# Completing a square for each off-diagonal term: one C–N σ bond and two lone pairs of formaldonitrone with its C–N bond stretched to 2.00 Å

Formaldonitrone (CH₃NO, SMILES C=[NH+][O-]), with its C–N bond stretched from 1.29 to 2.00 Å. It lies in the xy plane. We keep 6 electrons in 4 localized RHF/cc-pVDZ orbitals, and freeze the other 18. Filled in the mean field: 1 = σ(C–N), 2 = p(O), 3 = pz(C). Empty: 4 = σ*(C–N). Only the repulsion integrals that round to at least 40 millihartree in size are kept, and the mean field of the others is included in h.

H = Σ h_pq E_pq + ½ Σ (pq|rs) (E_pq E_rs − δ_qr E_ps), where E_pq = a†_p↑ a_q↑ + a†_p↓ a_q↓. It is defined by these rounded integrals, in units of 10 millihartree, with h_pq = h_qp and (pq|rs) = (qp|rs) = (rs|pq). Any others are zero.
h11 = −284, h22 = −241, h33 = −185, h44 = −202, h12 = −8, h14 = 12, h24 = −6
(11|11) = 73, (11|22) = 32, (11|33) = 34, (11|44) = 47, (22|22) = 78, (22|33) = 21, (22|44) = 24, (33|33) = 46, (33|44) = 46, (44|44) = 60
(14|14) = 10
(11|14) = −13, (22|14) = −5, (22|24) = 6, (33|14) = 5, (44|14) = 5, (44|24) = −4

Proved bounds are rounded outwards, the gaps between them come from the printed numbers, and a number after “at most” is rounded up. Means, estimates and other approximate numbers below are rounded one at a time, so a list of them can miss its exact total in the last digit, and one that shows as zero may just be small. The bounds and gains that are used to compare choices come from unrounded coefficients, so a proof with rounded ones can differ from them. Choices that are combined are tuned again together, so their gains do not simply add.

The aim is to bound the lowest energy E with three up and three down electrons from below, by using the Cauchy–Schwarz inequality to trade every term that moves electrons for terms that only count them.

## A trial state

H is small enough to diagonalize numerically, so we use the ground state and its energy to choose a short trial state, allowing up to nine configurations and 30 determinants in all. For an upper bound, mix these configurations, where |↑22↓⟩ means a†_1↑ a†_2↑ a†_2↓ a†_3↑ a†_3↓ a†_4↓ acting on the vacuum, and so on:
φ1 = |2220⟩
φ2 = |0222⟩
φ3 = |↑22↓⟩ − |↓22↑⟩
The determinant |2220⟩ has the energy −2·284 − 2·241 − 2·185 + 73 + 78 + 46 + 4·32 + 4·34 + 4·21 = −875. By the Slater–Condon rules, the lower triangle of ⟨φi|H + 875|φj⟩ is
φ1: 0
φ2: 10, 167
φ3: −2, 34, 148
Take ψ = 100 φ1 − 7 φ2 + 3 φ3. Then ⟨ψ|H + 875|ψ⟩ = −7113 and ⟨ψ|ψ⟩ = 10067, so E ≤ −875 − 7113/10067 ≤ −875.70.

## The terms to pay for

Write a1 = a_1↑ and b1 = a_1↓, x1 = a1†a1 and y1 = b1†b1 for their occupations, x1′ = 1 − x1, and so on. Let D be the part of H that is diagonal in these occupations. The ground state can be taken even or odd under reversing all spins. Then a term and its mirror image have the same mean, so we add their coefficients, and we average over each determinant and its mirror image. Measured from −875, D has the values
|2220⟩ 0, |22↑↓⟩ 5, |2202⟩ 24, |2↑2↓⟩ 55, |↑22↓⟩ 64, |↑2↓2⟩ 70, |2↑↓2⟩ 71, |↑↓22⟩ 140, |0222⟩ 167, |2022⟩ 200

The amplitude of a single hop can depend on the other occupations. Wherever the hop can act, we can rewrite it by using x + x′ = 1 and the fixed numbers of electrons: the x′ add up to 1 and the y′ add up to 1. We choose the form whose pieces will be cheapest, which usually means factors that are rarely 1 in ψ:
a2†a1: −16 becomes −16 y1′ − 16 y2′ − 16 y3′ − 16 y4′
a4†a1: 24 − 26 y1 − 10 x2 − 10 y2 + 10 x3 + 10 y3 + 10 y4 becomes 34 y1′ + 18 y2′ − 2 y3′ − 2 y4′
a4†a2: −12 + 12 y2 − 8 y4 becomes −8 y1′ − 20 y2′ − 8 y3′

The rest of H is then Σ t (X + X†), with these terms.

| term | X | t | 2t ⟨X⟩ in ψ |
| --- | --- | --- | --- |
| 1 | a1†b4†b1a4 | 10 | 0.02 |
| 2 | a4†b4†b1a1 | 10 | −1.39 |
| 3 | y1′a2†a1 | −16 | 0.00 |
| 4 | y2′a2†a1 | −16 | 0.00 |
| 5 | y3′a2†a1 | −16 | 0.00 |
| 6 | y4′a2†a1 | −16 | 0.00 |
| 7 | y1′a4†a1 | 34 | −0.14 |
| 8 | y2′a4†a1 | 18 | 0.00 |
| 9 | y3′a4†a1 | −2 | 0.00 |
| 10 | y4′a4†a1 | −2 | −0.12 |
| 11 | y1′a4†a2 | −8 | 0.00 |
| 12 | y2′a4†a2 | −20 | 0.00 |
| 13 | y3′a4†a2 | −8 | 0.00 |

## Choosing how to factor each term

If X = ±A†B, and α and β are positive with αβ ≥ t², then
α A†A + β B†B + t (X + X†) = (αA ± tB)†(αA ± tB)/α + (β − t²/α) B†B ≥ 0.
So the term can be traded for −α A†A − β B†B, which is diagonal. In a state where these two have the means p and q, the best ratio is α/β = q/p, and the trade costs 2|t| √(pq). We want the factoring with the smallest pq, among those with at most two fermion operators in each factor. To estimate p and q, use ψ, adding 0.001 to the probability of every determinant, without normalizing again, so that none is free.

Term 1, a1†b4†b1a4:
(b4a1)†(b1a4): ⟨x1y4⟩ ≈ 0.010 and ⟨x4y1⟩ ≈ 0.010, which costs about 0.20
−(b1†a1)†(b4†a4): ⟨x1y1′⟩ ≈ 0.004 and ⟨x4y4′⟩ ≈ 0.004, which costs about 0.08
(a4†a1)†(b4†b1): ⟨x1x4′⟩ ≈ 0.998 and ⟨y1y4′⟩ ≈ 0.998, which costs about 19.96
(b1†b4)†(a1†a4): ⟨y1′y4⟩ ≈ 0.010 and ⟨x1′x4⟩ ≈ 0.010, which costs about 0.20
−(a4†b4)†(a1†b1): ⟨x4′y4⟩ ≈ 0.004 and ⟨x1′y1⟩ ≈ 0.004, which costs about 0.08
(a4†b1†)†(a1†b4†): ⟨x4′y1′⟩ ≈ 0.002 and ⟨x1′y4′⟩ ≈ 0.002, which costs about 0.04
Take (a4†b1†)†(a1†b4†).

Term 2, a4†b4†b1a1:
(b4a4)†(b1a1): ⟨x4y4⟩ ≈ 0.0139 and ⟨x1y1⟩ ≈ 1.0023, which costs about 2.36
−(b1†a4)†(b4†a1): ⟨x4y1′⟩ ≈ 0.0079 and ⟨x1y4′⟩ ≈ 0.9963, which costs about 1.77
(a1†a4)†(b4†b1): ⟨x1′x4⟩ ≈ 0.00976 and ⟨y1y4′⟩ ≈ 0.99824, which costs about 1.97
(b1†b4)†(a4†a1): ⟨y1′y4⟩ ≈ 0.00976 and ⟨x1x4′⟩ ≈ 0.99824, which costs about 1.97
−(a1†b4)†(a4†b1): ⟨x1′y4⟩ ≈ 0.0079 and ⟨x4′y1⟩ ≈ 0.9963, which costs about 1.77
(a1†b1†)†(a4†b4†): ⟨x1′y1′⟩ ≈ 0.0059 and ⟨x4′y4′⟩ ≈ 0.9943, which costs about 1.53
Take (a1†b1†)†(a4†b4†).

Term 6, y4′a2†a1:
(b4†a2)†(b4†a1): ⟨x2y4′⟩ ≈ 0.9972 and ⟨x1y4′⟩ ≈ 0.9963, which costs about 31.90
−(a1†b4†)†(a2†b4†): ⟨x1′y4′⟩ ≈ 0.0019 and ⟨x2′y4′⟩ ≈ 0.0010, which costs about 0.04
(y4′)†(a2†a1): ⟨y4′⟩ ≈ 0.998 and ⟨x1x2′⟩ ≈ 0.004, which costs about 2.02
(a1†a2)†(y4′): ⟨x1′x2⟩ ≈ 0.0098 and ⟨y4′⟩ ≈ 0.9982, which costs about 3.16
Take −(a1†b4†)†(a2†b4†).

Term 7, y1′a4†a1:
(b1†a4)†(b1†a1): ⟨x4y1′⟩ ≈ 0.008 and ⟨x1y1′⟩ ≈ 0.004, which costs about 0.38
−(a1†b1†)†(a4†b1†): ⟨x1′y1′⟩ ≈ 0.0059 and ⟨x4′y1′⟩ ≈ 0.0019, which costs about 0.23
(y1′)†(a4†a1): ⟨y1′⟩ ≈ 0.00976 and ⟨x1x4′⟩ ≈ 0.99824, which costs about 6.71
(a1†a4)†(y1′): ⟨x1′x4⟩ ≈ 0.00976 and ⟨y1′⟩ ≈ 0.00976, which costs about 0.66
Take −(a1†b1†)†(a4†b1†).

## Balancing the squares

Factor the other terms by the same rule. The bound will be the lowest value of what is left of D, so no determinant may be lowered too far. Each proof is tuned with a small margin for rounding and a slight preference for small α and β, which can lower its bound a little. With the ratios that suit ψ, |↑22↓⟩ would be left at about −7.6. Shifting the ratios numerically, to make the lowest value as high as possible, gives these.

| term | t | X | α A†A | β B†B | slack in ψ |
| --- | --- | --- | --- | --- | --- |
| 1 | 10 | (a4†b1†)†(a1†b4†) | 10 x4′y1′ | 10 x1′y4′ | 0.04 |
| 2 | 10 | (a1†b1†)†(a4†b4†) | 144 x1′y1′ | 0.7 x4′y4′ | 0.01 |
| 3 | −16 | −(a1†b1†)†(a2†b1†) | 2.33 x1′y1′ | 110 x2′y1′ | 0.01 |
| 4 | −16 | −(a1†b2†)†(a2†b2†) | 16 x1′y2′ | 16 x2′y2′ | 0.00 |
| 5 | −16 | −(a1†b3†)†(a2†b3†) | 16 x1′y3′ | 16 x2′y3′ | 0.00 |
| 6 | −16 | −(a1†b4†)†(a2†b4†) | 3.82 x1′y4′ | 67.1 x2′y4′ | 0.00 |
| 7 | 34 | −(a1†b1†)†(a4†b1†) | 20.68 x1′y1′ | 55.9 x4′y1′ | 0.01 |
| 8 | 18 | −(a1†b2†)†(a4†b2†) | 18 x1′y2′ | 18 x4′y2′ | 0.00 |
| 9 | −2 | −(a1†b3†)†(a4†b3†) | 2 x1′y3′ | 2 x4′y3′ | 0.00 |
| 10 | −2 | −(a1†b4†)†(a4†b4†) | 47 x1′y4′ | 0.09 x4′y4′ | 0.01 |
| 11 | −8 | −(a2†b1†)†(a4†b1†) | 33.5 x2′y1′ | 1.92 x4′y1′ | 0.00 |
| 12 | −20 | −(a2†b2†)†(a4†b2†) | 20 x2′y2′ | 20 x4′y2′ | 0.00 |
| 13 | −8 | −(a2†b3†)†(a4†b3†) | 8 x2′y3′ | 8 x4′y3′ | 0.00 |

What is left of D is
|2220⟩ −0.79, |22↑↓⟩ 0, |2202⟩ 24, |2↑2↓⟩ 2.45, |↑22↓⟩ −0.32, |↑2↓2⟩ 61, |2↑↓2⟩ 59, |↑↓22⟩ 51.25, |0222⟩ −0.01, |2022⟩ 164
Its lowest value gives E ≥ −875 − 0.79 = −875.79. That is at most 0.09 below the upper bound. The slacks in the table account for 0.08, and determinants that are left above the lowest for 0.00. Rounding accounts for the remaining 0.01.

## Looking for better squares

No ratios can do much better with these squares, because they can't rule out a mixture of determinants with about these probabilities, each including its mirror image, in which the terms lower the energy by as much as the squares allow:
|2220⟩ 0.992, |2↑2↓⟩ 0.000096, |↑22↓⟩ 0.0033, |↑↓22⟩ 0.000061, |0222⟩ 0.0046, |2022⟩ 0.0000013
These are rounded, and any under 0.000001 are left out, so they may not add up to exactly 1.

A new square can help only if it rules that mixture out.
- Another factoring can help only if its pq is smaller for the mixture.
- Putting 1 = a†a + aa† between A† and B, for any spin orbital, gives factors with one more fermion operator, which lower fewer determinants.
- A square of two products lets its term lower the energy, whatever its sign in ψ. If the term doesn't really lower the energy, add a third product that cancels the other two on ψ. Its cross terms change other terms' coefficients.

For each term, we scan all the other factorings, and all the ways to insert 1 just once in its present factoring, to find which cost least for the mixture. We also scan the terms' factors for a third product that cancels well. The candidates are the most promising few of each kind, judged by their costs and by the terms' signs in ψ.

With the best unrounded ratios, the squares so far give about −875.77. Here are the candidates that the scan picks, with costs from the unrounded probabilities, and each with the rise from that when all the ratios are balanced again (computed, not proved).
1. Square a4†b1† + a1†b4† − 0.86 a1†b1† for term 1. That term's full cost for the mixture is 0.03, and it contributes 0.02 in ψ. Rise: 0.05.
2. Square a1†b1† + a2†b1† − 2.3 a4†b1† for term 3. That term's full cost for the mixture is 0.01, and it contributes 0.00 in ψ. Rise: 0.00.
3. Factor some of term 5 as (b3†a2)†(b3†a1). Its cost for the mixture goes from 0.00 to 0.00. Rise: 0.00.
4. Square a1†b1† − a4†b1† − 1.3 a1†b4† for term 7. That term's full cost for the mixture is 0.19, and it contributes −0.14 in ψ. Rise: 0.05.
5. Factor some of term 8 as (b2†a4)†(b2†a1). Its cost for the mixture goes from 0.00 to 0.00. Rise: 0.00.
We add them in turn, largest rise first, and keep up to four that each gain more than 0.03 plus 6% of the gap to the upper bound, both alone and on top of those already kept. If together they close less than 15% of that gap, we keep none.
Take candidate 1, for a bound of about −875.72.

We scan again, and try five candidates, but none raises the bound by as much as 0.01 (computed, not proved).

## The improved proof

With |A|² = A†A, subtract
19.8|a4†b1† + a1†b4† − 0.86 a1†b1†|², which takes 19.8 x4′y1′ + 19.8 x1′y4′ + 14.64408 x1′y1′ from D
That leaves t = −9.8 for term 1 and t = −0.056 for term 7.

| term | t | X | α A†A | β B†B | slack in ψ |
| --- | --- | --- | --- | --- | --- |
| 1 | −9.8 | (a4†b1†)†(a1†b4†) | 9.8 x4′y1′ | 9.8 x1′y4′ | 0.00 |
| 2 | 10 | (a1†b1†)†(a4†b4†) | 150 x1′y1′ | 0.67 x4′y4′ | 0.00 |
| 3 | −16 | −(a1†b1†)†(a2†b1†) | 2.42 x1′y1′ | 106 x2′y1′ | 0.01 |
| 4 | −16 | −(a1†b2†)†(a2†b2†) | 16 x1′y2′ | 16 x2′y2′ | 0.00 |
| 5 | −16 | −(a1†b3†)†(a2†b3†) | 16 x1′y3′ | 16 x2′y3′ | 0.00 |
| 6 | −16 | −(a1†b4†)†(a2†b4†) | 5 x1′y4′ | 51.2 x2′y4′ | 0.00 |
| 7 | −0.056 | −(a1†b1†)†(a4†b1†) | 0.03 x1′y1′ | 0.11 x4′y1′ | 0.00 |
| 8 | 18 | −(a1†b2†)†(a4†b2†) | 18 x1′y2′ | 18 x4′y2′ | 0.00 |
| 9 | −2 | −(a1†b3†)†(a4†b3†) | 2 x1′y3′ | 2 x4′y3′ | 0.00 |
| 10 | −2 | −(a1†b4†)†(a4†b4†) | 62 x1′y4′ | 0.07 x4′y4′ | 0.01 |
| 11 | −8 | −(a2†b1†)†(a4†b1†) | 25.6 x2′y1′ | 2.5 x4′y1′ | 0.00 |
| 12 | −20 | −(a2†b2†)†(a4†b2†) | 20 x2′y2′ | 20 x4′y2′ | 0.00 |
| 13 | −8 | −(a2†b3†)†(a4†b3†) | 8 x2′y3′ | 8 x4′y3′ | 0.00 |

What is left of D is
|2220⟩ −0.74, |22↑↓⟩ 0, |2202⟩ 24, |2↑2↓⟩ 10.4, |↑22↓⟩ −0.405, |↑2↓2⟩ 61, |2↑↓2⟩ 59, |↑↓22⟩ 57.2, |0222⟩ −0.09408, |2022⟩ 164
Its lowest value gives E ≥ −875 − 0.74 = −875.74. That is at most 0.04 below the upper bound. The slacks in the table account for 0.02, the squares of three products for 0.00, and determinants that are left above the lowest for 0.00. Rounding accounts for the remaining 0.02.

## Result

So −875.74 ≤ E ≤ −875.70 is proved for this Hamiltonian. The window is 0.04 wide (about 0.40 millihartree), against the 0.7 by which the upper bound lies below the lowest determinant. Diagonalizing in floating point gives E ≈ −875.72, which isn't part of the proof.